Local-energy lower bounds in the singlet M = 0⁻ sector of charges −1, −1, +5 with masses 1, 1, ∞ in a plane

Particles 1, 2 and 3 have charges −1, −1, +5 and masses 1, 1, ∞, and move in a continuous plane, with 1/r potentials. The first two are identical, with spin ½. With ħ = 1,
H = p₁²/2 + p₂²/2 − 5/r₁ − 5/r₂ + 1/r₁₂,
where r₁ and r₂ are measured from particle 3.
The singlet M = 0⁻ sector has angular momentum 0, odd parity under reflection and symmetry in the positions of 1 and 2. It has no s orbitals, so its continuum starts at E∞ = −50/9, the 2p energy of the pair (1, 3). Bound the bottom E₁ of its spectrum from below without knowing any higher level, with gaps relative to the binding energy B = E∞ − E₁.

Bounds and the final range are rounded outwards (lower ends down, upper ends up). Gaps come from the printed numbers.

Barta's inequality. Every function of the sector is A times a function of r₁, r₂, r₁₂, with A = x₁y₂ − y₁x₂. Exchange symmetry forces a node on r₁ = r₂. Take φ = N exp(−S) with N = A(r₂² − r₁²), which needn't be normalizable. Writing ψ = φf gives ⟨H⟩ = ∫ |φ|² Σᵢ|∇ᵢf|²/(2mᵢ) + ⟨Hφ/φ⟩, so E₁ is at least the infimum of the local energy Hφ/φ = V + Σᵢ(ΔᵢS − |∇ᵢS|² + 2∇ᵢS·∇ᵢN/N)/(2mᵢ), as the kinetic energy annihilates N. The poles of the potential V cancel if S's slope in each distance is exactly that pair's reduced mass times its attraction, divided by ½ (in a plane) plus the order of N's zero where that pair meets, here 1 × 5/1.5 and −0.5 × 1/2.5. That gives S₀ = (10/3)r₁ + (10/3)r₂ − 0.2r₁₂ and, with θᵢ the angle at particle i,
Hφ/φ = −2509/225 + (2/3) cos θ₁ + (2/3) cos θ₂ + (20/3)/(r₁ + r₂),
whose last term is positive and vanishes far out. The rest is least on a straight line, since a stationary triangle would need all three cosines' coefficients to share a strict sign. With particle 1, 2 or 3 in the middle it is −2509/225, −2509/225 or −2209/225, so E₁ ≥ −2509/225. Dropping the repulsion gives −68/9, which is better. From above, 142 Hylleraas terms give E₁ ≤ −6.99457, which sets the scale B ≈ 1.439.

Cubic corrections. Take S = S₀ + P/(ℓ² + r₁² + r₂²) with ℓ = 10, where the cubic P leaves those slopes unchanged wherever two particles meet. Hφ/φ is concave in P, so the best P solves a convex problem. Its terms were dropped one at a time, always the one least missed on a sample of triangles. The table admits them in the reverse order, and gives the best bound so far:
term added | E₁ ≥ | gap/B
(r₁³ + r₂³) | −8.94 | 1.4
(r₁ + r₂)(r₁r₂ − r₁₂²) | −8.72 | 1.2
r₁₂³ | −8.22 | 0.85
r₁₂² | −7.918 | 0.64
(r₁² + r₂²) | −7.413 | 0.29
[r₁r₂(r₁ + r₂ − r₁₂) + r₁₂(r₁² + r₂²)/2] | −7.41 | 0.29
With all the terms, ℓ = 0.7 gives −8.17, ℓ = 2 gives −7.77 and ℓ = 5 gives −7.451.

Certificates. Clearing denominators turns Hφ/φ − E into a polynomial of degree 12, and its Bernstein coefficients are checked to be nonnegative on boxes of size and shape that cover all triangles, however large. With P's coefficients rounded, which can cost a little,
P = −2.2(r₁³ + r₂³) proves E₁ ≥ −8.95;
P = −4(r₁³ + r₂³) − 0.8r₁₂³ − 1.1(r₁ + r₂)(r₁r₂ − r₁₂²) proves E₁ ≥ −8.22;
P = −21(r₁² + r₂²) + 4.5r₁₂² − 2.5(r₁³ + r₂³) − 0.31r₁₂³ − 0.4(r₁ + r₂)(r₁r₂ − r₁₂²) proves E₁ ≥ −7.42. On a few triangles, the local energy of S₀ compares as follows with that for the last P, whose three parts use the unrounded slopes:
r₁, r₂, r₁₂ | Hφ/φ for S₀ | S's three slopes | V | terms linear in S | quadratic term | Hφ/φ
3, 6, 3 | −10.41 | 2.27, 0.520, 0.0774 | −2.17 | 0.83 | −2.58 | −3.92
3, 6, 6 | −9.66 | 2.30, 0.503, 0.239 | −2.33 | 0.85 | −3.07 | −4.55
6, 9, 12 | −9.67 | 1.91, 0.385, 0.344 | −1.306 | 0.093 | −2.577 | −3.790
6, 30, 30 | −10.25 | 3.60, 0.361, 0.0867 | −0.97 | 0.91 | −6.63 | −6.69
12, 15, 3 | −10.90 | 1.90, 1.01, −0.0221 | −0.42 | 0.05 | −2.34 | −2.71
18, 24, 30 | −10.06 | 2.25, 0.986, 0.241 | −0.4528 | 0.0562 | −3.5987 | −3.9953

What holds the cubic bound down at ℓ = 10. The dual optimum (uncertified) is a distribution over the triangles where Hφ/φ is least, here with r₁ ≤ r₂. Each row merges nearby triangles and shows the heaviest:
weight | r₁, r₂, r₁₂
50% | 0.09, 2.22, 2.13 (flat)
46% | 0.63, 2.26, 2.89 (flat)
4% | infinitely large, as 0.23 : 1.00 : 0.98
< 1% | all others

Higher degrees. Take S = S₀ + P/(ℓ² + r₁² + r₂²)ⁿ, with P of degree 2n + 1 and ℓ from a coarse scan:
n | coefficients | ℓ | E₁ ≥ | gap/B | seconds
1 | 6 | 10 | −7.41 | 0.29 | 0.9
2 | 23 | 4 | −7.0347 | 0.028 | 4
3 | 55 | 2 | −7.0053 | 0.0075 | 20
4 | 106 | 2 | −6.99567 | 7.6e-4 | 60
So −6.99567 ≤ E₁ ≤ −6.99457. The binding energy lies between 1.43901 and 1.44012.